Onsager's bound for 35 ions in an anisotropic harmonic trap

35 classical point ions move in three dimensions: 25 of kind A (charge q = 1) and 10 of kind B (charge q = 8). A pair at distance r has the energy qq′/r, and the trap gives each particle q(x² + y² + 9z²)/2. Enclose the lowest energy E₀.

Bounds are rounded outwards (lower ones down, upper ones up), and the balanced spring constants down. Gaps come from the printed bounds.

Onsager's idea is to smear each charge over a ball of radius a. By Newton's theorem that can only lower the repulsions, and it adds the self-energy 3q²/(5a). The result is a charged fluid, whose energy is convex in its density, so it can't lie below the fluid's equilibrium.

The fluid. A uniform ellipsoid with charge Q = 105 cancels the trap if its semi-axes have the product 3Q/11 = 315/11 and its depolarizing factors are 1/11, 1/11 and 9/11. The semi-axes X, Y, Z = 5.94861, 5.94861, 0.80926 balance spring constants of 0.99999, 0.99999, 8.99997, just below the true ones, which keeps the bound valid. Its energy is 0.9Q² R_F(X², Y², Z²) = 9922.5 × 0.243383 ≈ 2414.97, with Carlson's elliptic integral.

Smearing also raises a particle's trap energy by (11/10)qa². The two costs are least at a³ = (3/11)q, when the ball has the fluid's density, and then total 0.9q²/a. The table uses the unrounded a.
kind | a | cost each | cost in all
A | 0.6485 | 1.38782 | 34.70
B | 1.297 | 44.41022 | 444.10
Subtracting 478.80 gives E₀ ≥ 1936.1.

The best of 300 numerical descents gives 1936.1 ≤ E₀ ≤ 1964.1. Smearing adds 29.02 to each of its second moments Σqx², which the table compares with the fluid's.
axis | fluid's edge | farthest particle | fluid's moment | crystal's | smeared crystal's
x | 5.95 | 4.95 | 743.1 | 662.1 | 691.1
y | 5.95 | 5.16 | 743.1 | 647.3 | 676.3
z | 0.81 | 0.00 | 13.75 | 0 | 29.02

Overlapping balls account for 0.1% of the gap (uncertified, from unrounded values): 20 AA pairs within 1.30, the closest at 1.05 (0.1%); 14 AB pairs within 1.95, the closest at 1.84 (under 0.1%) and 5 BB pairs within 2.59, the closest at 2.39 (under 0.1%). The rest is the smeared crystal's energy above the fluid's. Relative to the correlation energy, 450.9, by which the crystal undercuts the 2414.97 of the fluid, the gap is 6.2%. Other shapes, each at its best size, do no better:
smearing | lower bound | gap
hollow spheres | 1912.2 | 12%
Gaussian clouds | 1919.9 | 9.8%
balls of one radius, 1.2 | 1916.1 | 11%

By the virial theorem the trap holds a third of E₀, so in any ground state its energy is between 645.3 and 654.7.